Handy–Bessis bounds for the potential 3/r⁶ + 1/r⁵ + r⁴ (two dimensions, ℓ = 3)

A particle in two dimensions has H = p² + V(r), with V = 3/r⁶ + 1/r⁵ + r⁴ and ħ = 2m = 1. Its angular momentum is ℓ = 3. Bound the lowest level of this sector, E₀.

Bounds, including derived ones, are rounded outwards (lower ones down, upper ones up). Widths come from the printed numbers.

The reduced radial function u obeys −u″ + Uu = Eu, with U = 3r⁻⁶ + r⁻⁵ + 8.75r⁻² + r⁴, and vanishes at the origin faster than any power. The lowest state has no node, so μₜ = ∫rᵗu dr are the moments of a positive measure. For a test function h, (H − E)h = R with
  R = −h″ + (r⁴ + 8.75r⁻² + r⁻⁵ + 3r⁻⁶ − E)h.
At E = E₀, ∫Ru dr = 0. Taking h = rᵗ for any integer t gives
  μₜ₊₄ − Eμₜ − 0.25(2t + 5)(2t − 7)μₜ₋₂ + μₜ₋₅ + 3μₜ₋₆ = 0
With μ₀ = 1, in terms of E, μ₁, μ₋₁, μ₂, μ₋₂, μ₃, μ₋₃, μ₄, μ₋₄ and μ₅,
  μ₋₆ = (12E − 4Eμ₁ + 35μ₋₁ − 105μ₋₂ − 12μ₄ + 4μ₋₄ + 4μ₅)/36
  μ₋₇ = (−12E + 4Eμ₁ − 35μ₋₁ + 36Eμ₋₁ + 105μ₋₂ − 36μ₃ − 243μ₋₃ + 12μ₄ − 4μ₋₄ − 4μ₅)/108
  μ₋₅ = (4Eμ₁ − 35μ₋₁ − 4μ₋₄ − 4μ₅)/12
  μ₋₈ = (12E − 4Eμ₁ + 35μ₋₁ − 36Eμ₋₁ − 108μ₂ − 105μ₋₂ + 108Eμ₋₂ + 36μ₃ + 243μ₋₃ − 12μ₄ − 293μ₋₄ + 4μ₅)/324

Their Hankel matrix must be positive, also when weighted by r. Where that fails, some h has R > 0, which the integral above forbids at E₀. At E = 11,
  h = r² − 7r + 16.16 − 13.5r⁻¹ + 4r⁻²
  h″ = 2 − 27r⁻³ + 24r⁻⁴
  R = r⁶ − 7r⁵ + 16.16r⁴ − 13.5r³ − 7r² + 77r − 171.01 + 87.25r⁻¹ + 97.4r⁻² − 90.125r⁻³ + 7r⁻⁴ − 4.84r⁻⁵ + 34.98r⁻⁶ − 36.5r⁻⁷ + 12r⁻⁸
R is positive for r > 0, with minimum 0.057 at r ≈ 1.44. As h > 0 too, the local energy E + R/h exceeds E, and E₀ > 11 (Barta).
At E = 13,
  h = r³ − 6.8r² + 17.24r − 20.6 + 12.8r⁻¹ − 4r⁻² + 0.5r⁻³
  h″ = 6r − 13.6 + 25.6r⁻³ − 24r⁻⁴ + 6r⁻⁵
  R = r⁷ − 6.8r⁶ + 17.24r⁵ − 20.6r⁴ − 0.2r³ + 84.4r² − 220.87r + 221.9 − 15.55r⁻¹ − 127.25r⁻² + 76.1r⁻³ − 14.16r⁻⁴ + 29.495r⁻⁵ − 49r⁻⁶ + 34.4r⁻⁷ − 11.5r⁻⁸ + 1.5r⁻⁹
R is positive for r > 0, with minimum 0.020 at r ≈ 1.33. Also h > 0, so E₀ > 13.
At E = 15.3,
  h = r⁴ − 10.2r³ + 42.3r² − 92.27r + 115.874 − 87.27r⁻¹ + 39.07r⁻² − 9.6r⁻³ + r⁻⁴
  h″ = 12r² − 61.2r + 84.6 − 174.54r⁻³ + 234.42r⁻⁴ − 115.2r⁻⁵ + 20r⁻⁶
  R = r⁸ − 10.2r⁷ + 42.3r⁶ − 92.27r⁵ + 100.574r⁴ + 68.79r³ − 611.37r² + 1374.081r − 1486.3472 + 528.8685r⁻¹ + 408.9265r⁻² − 430.4925r⁻³ + 126.7725r⁻⁴ − 129.736r⁻⁵ + 249.102r⁻⁶ − 222.74r⁻⁷ + 107.61r⁻⁸ − 27.8r⁻⁹ + 3r⁻¹⁰
R is positive for r > 0, with minimum 0.0083 at r ≈ 1.15. Here h changes sign at r ≈ 0.671 and 2.38. Kept only where h < 0, so that hR < 0, the test function is a trial state of energy below E, so E₀ < 15.3.
The table has the best bounds found as more moments are used, each with an exactly checked h. Diagonalization guides the search for E. The interval's width is relative to the first excitation energy in this sector, E₁ − E₀ ≈ 11.9.

moments | matrix size | E₀ | width | seconds
r⁻⁶ to r⁴ | 6 | ≥ 8.8 | — | 0.03
r⁻⁷ to r⁵ | 7 | ≥ 8.8 | — | 0.05
r⁻⁸ to r⁶ | 8 | ≥ 11.2 | — | 0.06
r⁻⁹ to r⁷ | 9 | [13.4, 24.1] | 0.90 | 0.08
r⁻¹¹ to r⁹ | 11 | [14.23, 15.1] | 0.073 | 0.1
r⁻¹³ to r¹¹ | 13 | [14.46, 14.574] | 0.0096 | 0.2
r⁻¹⁵ to r¹³ | 15 | [14.5475, 14.562] | 0.0012 | 0.2
r⁻¹⁷ to r¹⁵ | 17 | [14.5508, 14.5525] | 1.4×10⁻⁴ | 0.3
r⁻²¹ to r¹⁹ | 21 | [14.5515835, 14.551607] | 2.0×10⁻⁶ | 0.7

With moments from r⁻¹¹ to r⁹: without the matrix weighted by r, only E₀ ≥ 10.3 is found.

Let E* be the lowest level for ℓ = 4. With test functions h,
  R = −h″ + (r⁴ + 15.75r⁻² + r⁻⁵ + 3r⁻⁶ − E)h
  μₜ₊₄ − Eμₜ − 0.25(2t + 7)(2t − 9)μₜ₋₂ + μₜ₋₅ + 3μₜ₋₆ = 0
  μ₋₆ = (12E − 4Eμ₁ + 63μ₋₁ − 189μ₋₂ − 12μ₄ + 4μ₋₄ + 4μ₅)/36
  μ₋₇ = (−12E + 4Eμ₁ − 63μ₋₁ + 36Eμ₋₁ + 189μ₋₂ − 36μ₃ − 495μ₋₃ + 12μ₄ − 4μ₋₄ − 4μ₅)/108
  μ₋₅ = (4Eμ₁ − 63μ₋₁ − 4μ₋₄ − 4μ₅)/12
At E = 14.3,
  h = r² − 8r + 20.5 − 17.5r⁻¹ + 5r⁻²
  h″ = 2 − 35r⁻³ + 30r⁻⁴
  R = r⁶ − 8r⁵ + 20.5r⁴ − 17.5r³ − 9.3r² + 114.4r − 279.4 + 124.25r⁻¹ + 251.375r⁻² − 239.625r⁻³ + 43.75r⁻⁴ − 3.5r⁻⁵ + 44r⁻⁶ − 47.5r⁻⁷ + 15r⁻⁸
R is positive for r > 0, with minimum 0.031 at r ≈ 1.51. Also h > 0, so E* > 14.3.
At E = 35,
  h = r³ − 17r² + 101r − 246 + 255r⁻¹ − 117r⁻² + 20r⁻³
  h″ = 6r − 34 + 510r⁻³ − 702r⁻⁴ + 240r⁻⁵
  R = r⁷ − 17r⁶ + 101r⁵ − 246r⁴ + 220r³ + 478r² − 3505.25r + 8376.25 − 7334.25r⁻¹ + 221.5r⁻² + 2792.25r⁻³ − 1090.75r⁻⁴ + 132r⁻⁵ − 483r⁻⁶ + 648r⁻⁷ − 331r⁻⁸ + 60r⁻⁹
R is positive for r > 0, with minimum 0.56 at r ≈ 2.40. Here h changes sign at r ≈ 0.752 and 2.44, so E* < 35.
Moments from r⁻²¹ to r¹⁹ put E* in [18.118740, 18.118780], and E* − E₀ in [3.5671330, 3.5671965].